A one-dimensional cluster A₃B₂ with contact forces

The real line holds three bosons A of mass 1 and two bosons B of mass 3. H = Σpᵢ²/2mᵢ + Σgᵢⱼδ(xᵢ − xⱼ) over ten pairs (ħ = 1), where g(AA) = −1, g(AB) = −4 and g(BB) = −3. Is A₃B₂ stable, and where is the bottom E of its spectrum?

Decimal bounds, including those on the margin of stability, are rounded outwards (lower ones down, upper ones up). Percentages come from the printed bounds.

A pair of reduced mass μ has the cusp exp(−κ|x|), with κ = −μg: κ(AA) = 1 × 1/2 = 1/2, κ(AB) = 4 × 3/4 = 3 and κ(BB) = 3 × 3/2 = 9/2. So A₂ is bound at −½ × 1/2 × 1 = −1/4, AB is bound at −½ × 3 × 4 = −6 and B₂ is bound at −½ × 9/2 × 3 = −27/4.

Hall–Post: the internal kinetic energy is the sum of the pairs' relative ones with weights (mᵢ + mⱼ)/9, and each weight divides that pair's energy. That gives E ≥ −3 × (1/4)/(2/9) − 6 × 6/(4/9) − (27/4)/(2/3) = −189/2 = −94.5000.

Barta: E is at least the least Hψ/ψ of any positive ψ. The product ψ of the ten cusps cancels every δ, and decays in each gap at the rate a = Σκ of the pairs spanning it. With vᵢ = −∂ᵢ ln ψ/mᵢ, the six orderings up to reflection have
ordering | a | v | Hψ/ψ = −Σ½mv² | probability, rounded to sum to 1
AAABB | 7, 13, 18, 27/2 | −7, −6, −5, 3/2, 9/2 | −49/2 − 18 − 25/2 − 27/8 − 243/8 = −355/4 | 0.1407
AABAB | 7, 13, 29/2, 27/2 | −7, −6, −1/2, 1, 9/2 | −49/2 − 18 − 3/8 − 1/2 − 243/8 = −295/4 | 0.1746
AABBA | 7, 13, 29/2, 7 | −7, −6, −1/2, 5/2, 7 | −49/2 − 18 − 3/8 − 75/8 − 49/2 = −307/4 | 0.3367
ABAAB | 7, 29/2, 29/2, 27/2 | −7, −5/2, 0, 1, 9/2 | −49/2 − 75/8 − 1/2 − 243/8 = −259/4 | 0.1565
ABABA | 7, 29/2, 29/2, 7 | −7, −5/2, 0, 5/2, 7 | −49/2 − 75/8 − 75/8 − 49/2 = −271/4 | 0.1509
BAAAB | 27/2, 29/2, 29/2, 27/2 | −9/2, −1, 0, 1, 9/2 | −243/8 − 1/2 − 1/2 − 243/8 = −247/4 | 0.0406
The least value, in AAABB, proves E ≥ −355/4 = −88.7500. The probabilities go as 1/Πa, halved for ABABA and BAAAB with no separate mirror image, and averaging with their unrounded values gives E ≤ −74.0683.

The v need not be a gradient. Squaring ∂ᵢ + mᵢvᵢ proves E ≥ −max Σ½mv² whenever the separation speeds of two neighbours, before and after their exchange, add up to at least −2g: 2 for AA, 8 for AB and 6 for BB. The optimum rounds to this, with v reversed and negated in mirror images.
ordering | v | Σ½mv²
AAABB | −6.45, −5.45, −4.45, 1.22, 4.22 | 74.49895
AABAB | −6.75, −5.75, −0.95, 1.38, 4.67 | 74.3318
AABBA | −6.8, −5.8, −0.59, 2.41, 7.12 | 74.5215
ABAAB | −7.04, −2.99, 0.21, 1.21, 4.86 | 74.37445
ABABA | −7.14, −2.79, 0, 2.79, 7.14 | 74.3319
BAAAB | −4.95, −1, 0, 1, 4.95 | 74.5075
In AABBA, for instance, AA has 2 × 1 = 2, AB has 5.21 + 2.79 = 8 with ABABA, BB has 2 × 3 = 6 and BA has 4.71 + 3.29 = 8 with AABAB. Hence E ≥ −74.5215.

For an upper bound, let the rate in a gap depend freely on the two groups that it separates: a = 6.9 for A–A₂B₂, 13.8 for B–A₃B, 12.7 for A₂–AB₂, 14.9 for AB–A₂B and 17.2 for B₂–A₃.
ordering | probability, rounded to sum to 1 | v | Σ½mv² | contacts Σga
AAABB | 0.1497 | −6.9, −5.8, −4.5, 17/15, 4.6 | 84.42 | −6.9 − 12.7 − 68.8 − 41.4 = −129.8
AABAB | 0.1729 | −6.9, −5.8, −11/15, 1.1, 4.6 | 73.78 | −6.9 − 50.8 − 59.6 − 55.2 = −172.5
AABBA | 0.3458 | −6.9, −5.8, −11/15, 8/3, 6.9 | 75.90 | −6.9 − 50.8 − 44.7 − 27.6 = −130
ABAAB | 0.1474 | −6.9, −8/3, 0, 1.1, 4.6 | 66.82 | −27.6 − 59.6 − 14.9 − 55.2 = −157.3
ABABA | 0.1474 | −6.9, −8/3, 0, 8/3, 6.9 | 68.94 | −27.6 − 59.6 − 59.6 − 27.6 = −174.4
BAAAB | 0.0368 | −4.6, −1.1, 0, 1.1, 4.6 | 64.69 | −55.2 − 14.9 − 14.9 − 55.2 = −140.2
The unrounded entries give E ≤ −74.2264, and sums of 3, 8 and 24 such functions, with identical particles told apart and then symmetrized, give −74.2579, −74.3102 and −74.3201 (5.5 s).

Against E ≤ −74.3201, relative gaps are 27% for Hall–Post, 19% for Barta and 0.16% for the unrounded v, whose bound is −74.4370 (20 ms). Uncertified, the optimum's multipliers (and the trial state) give probability 0.347 (0.343) to AABBA, 0.176 (0.177) to AABAB and 0.166 (0.158) to AAABB, the trial state's three likeliest orderings, while ⟨δ⟩ is 3.27 (3.28) for AA, 4.91 (4.89) for AB and 7.08 (7.16) for BB.

The same bound on the fragments gives thresholds of at least −47.9032 for A + A₂B₂, at least −25.6224 for A₂ + AB₂, at least −23.9595 for B + A₃B, at least −19.9066 for AB + A₂B and −31/4 for B₂ + A₃. So A₃B₂ is stable, by at least 26.4169, or about 36% of |E|.